Lehmann's bounds on four ³B₂ levels of C₃¹⁶⁺ (isosceles triangle with apex angle 120°, R = 0.3 bohr)

Two electrons move in the continuum around fixed nuclei: C(1) and C(3) are each a distance R from C(2), at an angle of 120°, where R = 0.3. In atomic units Ĥ = h₁ + h₂ + 1/r₁₂, with h = −∇²/2 − 6/r_C(1) − 6/r_C(2) − 6/r_C(3). Energies omit the nuclear repulsion, 2·36/0.3 + 36/0.5196 ≈ 309.28. The point group is C2v, with C(1) at (0, 0.26, −0.05), C(2) at (0, 0, 0.10) and C(3) at (0, −0.26, −0.05). In the sector ³B₂ (transforming like y), the levels are E₀ ≤ E₁ ≤ …, with each multiplet counted once. Enclose the lowest few together.

Energy bounds are rounded outwards (lower ones and ρ down, upper ones up), and certified gaps are rounded up. Heights above E₀ and their percentages come from the printed bounds.

The states of h below −7.5 are counted by the eigenvalues above 1 of its Birman–Schwinger kernel. Expanding that in 1950 Sturmians, with a bound on the rest, shows that eigenvalue number 31 is at most 0.97, so there are only 30: 13×a₁ + 7×b₂ + 7×b₁ + 3×a₂. Gaussian orbitals |i⟩ approximate those, and 6×a₁ + 3×b₂ + a₂ + 3×b₁ more allow for correlation. Bounds on their residuals prove h ≥ Σ eᵢ|i⟩⟨i| − 7.5(1 − P), where P projects on all 43. These are the main ones used below, with their radius about the centre of charge, their mean inverse distance from each kind of centre (which shows where they sit) and their e:

orbital | √⟨r²⟩ | ⟨1/r_C(1)⟩ | ⟨1/r_C(2)⟩ | e
1a₁ | 0.247 | 3.94 | 6.09 | −59.705
1b₂ | 0.346 | 4.67 | 3.24 | −43.492
2a₁ | 0.382 | 3.20 | 4.25 | −33.183
2b₂ | 0.62 | 2.04 | 2.04 | −18.645
3b₂ | 0.79 | 1.81 | 1.61 | −17.500
4b₂ | 0.99 | 1.28 | 1.24 | −10.706
5b₂ | 1.2 | 1.11 | 1.12 | −10.268
6b₂ | 1.1 | 1.11 | 1.11 | −10.066

Without repulsion a configuration has its bare energy, the sum of its e. A state with an electron outside P is only known to lie above −59.705 − 7.5 = −67.205, a ceiling on every bound from these orbitals. Bazley's projection restores part of the repulsion: by Cauchy–Schwarz, 1/r₁₂ is at least the operator that is (Q r₁₂ Q)⁻¹ on a set Q of configurations and 0 elsewhere, so that replacement lowers every level.

Alone in Q, a configuration is lifted by 1/⟨r₁₂⟩, which is less than its true ⟨1/r₁₂⟩, while the others stay at their bare energies. The lowest few are:

sector | configuration | bare | ⟨r₁₂⟩ | bare + 1/⟨r₁₂⟩ | ⟨1/r₁₂⟩
³B₂ | 1a₁ 1b₂ | −59.705 − 43.492 = −103.197 | 0.4642 | −101.04 | 2.46
³B₂ | 1a₁ 2b₂ | −59.705 − 18.645 = −78.350 | 0.6210 | −76.74 | 1.91
³B₂ | 1a₁ 3b₂ | −59.705 − 17.500 = −77.205 | 0.7818 | −75.93 | 1.52
³B₂ | 1b₂ 2a₁ | −43.492 − 33.183 = −76.675 | 0.5171 | −74.74 | 2.28
³B₂ | 1a₁ 4b₂ | −59.705 − 10.706 = −70.411 | 0.9614 | −69.37 | 1.23
³B₂ | 1a₁ 5b₂ | −59.705 − 10.268 = −69.973 | 1.168 | −69.12 | 1.07
³B₂ | 1a₁ 6b₂ | −59.705 − 10.066 = −69.771 | 1.040 | −68.81 | 1.10

That projection supplies a ρ ≤ Eₙ. Take the lowest n Ritz functions ψ of K correlated Gaussians, with upper bounds λ and residuals r = (Ĥ − λ)ψ. If their matrix of (Ĥ − x)(Ĥ − ρ) has k negative eigenvalues, then at least k levels lie between x and ρ, so Eₙ₋ₖ > x. That is Lehmann's bound. Even with half its kinetic energy, h is certified to stay above −80. So with T the electrons' kinetic energy and any s > 0, Ĥ + c ≥ (T + s)/2 for c = 160 + s/2. Dividing the product by Ĥ + c gives a weighted bound, in which (ρ + c)μ takes the place of ‖r‖² when x is near λ, for a certified μ ≥ 2⟨r|(T + s)⁻¹|r⟩. For comparison, "one by one" estimates the gap from applying that to single functions from the top down, each taking as its ρ the better of the result for the level above and Bazley's bound on it.

³B₂ has 19·10 (a₁⊗b₂) + 10·4 (b₁⊗a₂) = 230 configurations. With Q made from the lowest orbitals:

orbitals | size of Q | E₀ ≥ | E₁ ≥ | E₂ ≥ | E₃ ≥ | E₄ ≥
2 | 1 | −101.043 | −78.350 | −77.205 | −76.675 | −70.411
3 | 2 | −101.012 | −78.350 | −77.205 | −74.708 | −70.411
6 | 4 | −100.946 | −78.350 | −77.205 | −74.706 | −70.411
9 | 13 | −100.912 | −76.724 | −75.897 | −74.647 | −70.411
13 | 21 | −100.911 | −76.722 | −75.888 | −74.616 | −70.411
30 | 112 | −100.884 | −76.648 | −75.827 | −74.589 | −69.357
36 | 167 | −100.855 | −76.571 | −75.793 | −74.534 | −69.297
43 | 230 | −100.784 | −76.537 | −75.725 | −74.452 | −69.285

Take n = 4, ρ = −69.29, s = 50 and c = 185. In brackets is each Ritz value's gap to its weighted lower bound, with both rounded outwards:

K | λ₀ | λ₁ | λ₂ | λ₃ | seconds
8 | −99.224 (52.224) | −73.073 (71.679) | −72.088 (53.393) | −71.335 (36.240) | 0.3
16 | −100.299 (16.872) | −74.782 (33.917) | −74.510 (27.472) | −73.199 (25.606) | 0.7
32 | −100.591 (1.082) | −76.124 (10.685) | −75.400 (10.048) | −74.096 (9.858) | 1.6
64 | −100.695 (0.225) | −76.419 (2.083) | −75.638 (1.736) | −74.336 (2.101) | 4.1
128 | −100.716 (0.043) | −76.470 (0.345) | −75.680 (0.294) | −74.376 (0.365) | 13
256 | −100.7205 (0.0043) | −76.479 (0.054) | −75.686 (0.043) | −74.383 (0.051) | 48

At K = 256, the certified gaps compare with the estimates from the matrix's diagonal alone:

level | ‖r‖²/(ρ − λ) | unweighted gap | μ(ρ + c)/(ρ − λ) | weighted gap | one by one
E₀ | 63.7/31.4305 ≈ 2.0 | 2.1 | 0.00116·115.71/31.4305 ≈ 0.0043 | 0.0043 | 0.0052
E₁ | 57.8/7.189 ≈ 8.0 | 11 | 0.00329·115.71/7.189 ≈ 0.053 | 0.054 | 0.48
E₂ | 43.8/6.396 ≈ 6.8 | 9.4 | 0.00228·115.71/6.396 ≈ 0.041 | 0.043 | 0.20
E₃ | 61.4/5.093 ≈ 12 | 7.5 | 0.00223·115.71/5.093 ≈ 0.051 | 0.051 | 0.051

level | leading configurations (uncertified) | best enclosure | height above E₀
E₀ | 1a₁ 1b₂ over 99% | [−100.7248, −100.7205] | —
E₁ | 1a₁ 2b₂ 98% | [−76.533, −76.479] | [24.1875, 24.2458] (±0.12%)
E₂ | 1a₁ 3b₂ 98% | [−75.725, −75.686] (Bazley's) | [24.9955, 25.0388] (±0.087%)
E₃ | 1b₂ 2a₁ over 99% | [−74.434, −74.383] | [26.2865, 26.3418] (±0.11%)